The 5gσ level of MgH¹²⁺ at R = 1.2 bohr

An electron in ℝ³ has H = −½Δ − 12/r_A − 1/r_B in atomic units, with A and B fixed 1.2 apart. In ξ = (r_A+r_B)/1.2 and η = (r_B−r_A)/1.2, 5gσ has axial angular momentum m = 0, no node in ξ and 4 nodes in η. We enclose the 5gσ eigenvalue E.

Bounds are rounded outwards (lower ones down, upper ones up). Gaps and percentages come from the printed numbers, unless stated otherwise.

At R = 0 the level is the 5g state of charge 13, at −169/50. 1sσ, 2pσ, 3dσ, 4fσ and 5gσ never cross, so at large R they end at −72 (n = 1 on A), −18 (n = 2 on A), −8 (n = 3 on A), −9/2 (n = 4 on A) and −72/25 (n = 5 on A), 5gσ with parabolic numbers n₁ = 0, n₂ = 4. The united-atom series −169/50 − (1352/28875)R² estimates −3.447, without proof.

With E = −(25/18)p², 2r_Ar_B(H−E) splits into
X = −∂(ξ²−1)∂ + p²(ξ²−1) − 15.6ξ on ξ > 1 and Y = −∂(1−η²)∂ + p²(1−η²) − 13.2η on |η| < 1.
Let α be X's lowest eigenvalue, and β Y's fifth. Both grow with p, and they cancel at the p of 5gσ. So any p and λ with α ≥ λ ≥ −β prove E ≥ −(25/18)p², and the reverse inequalities prove the reverse.

For a lower bound take p = 1.585 and λ = −22.3, and put ν = 15.6/2p = 1560/317 and x = 3.17(ξ−1). Expand in Laguerre functions, f = e^(−x/2) Σ cₖLₖ(x). X is the diagonal 6.34(k+1/2) − ν(ν−1) − 15.6, plus D†D with D = x d/dx + x/2 − 1243/317. D†D is a sum of squares that link neighbouring k. Dropping the squares that reach k ≥ 4 can only lower X + 22.3. It leaves a diagonal tail ≥ 15.9 and this form, exact in the proof and rounded here:
−9.426c₀² − 3.086c₁² + 3.254c₂² + 9.594c₃² + (3.921c₀ + c₁)² + (2.921c₁ + 2c₂)² + (1.921c₂ + 3c₃)².
Gaussian elimination, here and below on the exact form, gives the pivots 5.95 (c₀), 3.86 (c₁), 2.11 (c₂), 2.82 (c₃). Each negative one counts an eigenvalue under λ, and with no negative pivot, α ≥ −22.3.

On series Σ (2l+1)uₗPₗ(η) of Legendre polynomials, Y − 22.3 has the form Σ [(2l+1)(l²+l−35.5)uₗ² + 13.2(l+1)(uₗ−uₗ₊₁)² + 2.512225(l+1)(l+2)(uₗ−uₗ₊₂)²/(2l+3)]. Dropping the squares that reach l ≥ 8 leaves a tail ≥ 36.5 and this symmetric 8×8 band matrix:
l | diagonal | to l+1 | to l+2 | pivot
0 | −20.63 | −13.2 | −1.675 | −20.6
1 | −57.89 | −26.4 | −3.015 | −49.4
2 | −75.52 | −39.6 | −4.307 | −62.4
3 | −63.50 | −52.8 | −5.583 | −40.1
4 | −9.542 | −66 | −6.852 | 53.5
5 | 98.40 | −79.2 | −8.116 | 34.1
6 | 263.0 | −92.4 | – | 41.3
7 | 408.0 | – | – | 96.5
With 4 negative pivots, β ≥ 22.3 and E ≥ −(25/18)(1.585)² ≥ −3.490.

For an upper bound keep every square, but set the coefficients with k ≥ 4 or l ≥ 8 to zero, which can only raise α and β. At p = 1.57, λ = −22.5 and ν = 780/157, X + 22.5 gives
−9.674c₀² − 3.394c₁² + 2.886c₂² + 9.166c₃² + (3.968c₀ + c₁)² + (2.968c₁ + 2c₂)² + (1.968c₂ + 3c₃)² + (0.9682c₃)²,
which is about −1.6 at (c₀, c₁, c₂, c₃) = (−3, 5, −3, 1), so α < −22.5. Y − 22.5 gives Σ [(2l+1)(l²+l−35.7)uₗ² + 13.2(l+1)(uₗ−uₗ₊₁)² + 2.4649(l+1)(l+2)(uₗ−uₗ₊₂)²/(2l+3)]:
l | diagonal | to l+1 | to l+2 | pivot
0 | −20.86 | −13.2 | −1.643 | −20.9
1 | −58.54 | −26.4 | −2.958 | −50.2
2 | −76.63 | −39.6 | −4.226 | −63.7
3 | −65.06 | −52.8 | −5.478 | −42.1
4 | −11.55 | −66 | −6.722 | 48.8
5 | 95.94 | −79.2 | −7.964 | 24.2
6 | 269.4 | −92.4 | – | −47.5
7 | 520.9 | – | – | 827
With 5 negative pivots, β < 22.5 and E < −3.423.

Keeping N Laguerre and L Legendre terms, and tuning p, gives these bounds on E. The spreads are the distances between the two bounds on α, and on β, at the true p.
N | L | α spread | β spread | lower | upper | gap/(−E) | time
0 | 0 | – | – | −33.1 | none | – | 5 ms
2 | 6 | 6 | 2 | −4.38 | −2.73 | 48% | 7 ms
3 | 8 | 0.9 | 0.04 | −3.56 | −3.39 | 4.9% | 8 ms
4 | 8 | 0.02 | 0.04 | −3.472 | −3.460 | 0.35% | 7 ms
5 | 10 | 1×10⁻⁶ | 6×10⁻⁵ | −3.462508 | −3.462496 | 0.00035% | 10 ms
5 | 12 | 1×10⁻⁶ | 2×10⁻⁸ | −3.46249713 | −3.46249693 | 5.8×10⁻⁶% | 7 ms
The first row, with no squares, solves 2p + 7.8/p − 60.84/p² = 8.8. With long cuts but one whole group of squares omitted, the bound is −12.6 without 13.2(1−η) (264% too low), −5.51 without D†D (59% too low) and −3.70 without p²(1−η²) (6.9% too low). The estimate −3.447 was 0.45% too high.

Uncertified, the eigenfunctions of X and Y for 5gσ have ⟨ξ⟩ = 2.764, ⟨ξ²⟩ = 8.466, ⟨η⟩ = −0.180 and ⟨η²⟩ = 0.528. So ⟨1/r_A⟩ = (5/3)(2.764 − 0.180)/(8.466 − 0.528) = 0.543, ⟨1/r_B⟩ = (5/3)(2.764 + 0.180)/(8.466 − 0.528) = 0.618. Their unrounded values give ⟨−½Δ⟩ = 3.67 and, by the virial theorem, dE/dR = −0.17.

Changing B's charge at R = 1.2, cuts that reach a gap of 0.01% before rounding give:
Z_B | p | N | L | E
0 | 1.4 | 5 | 10 | [−2.8801, −2.8799]
0.25 | 1.5 | 5 | 10 | [−3.0192, −3.0191]
0.5 | 1.5 | 5 | 10 | [−3.1626, −3.1625]
0.75 | 1.5 | 5 | 10 | [−3.3103, −3.3102]
1 | 1.6 | 5 | 10 | [−3.4626, −3.4624]
1.25 | 1.6 | 5 | 10 | [−3.6194, −3.6193]
1.5 | 1.6 | 5 | 9 | [−3.7813, −3.7808]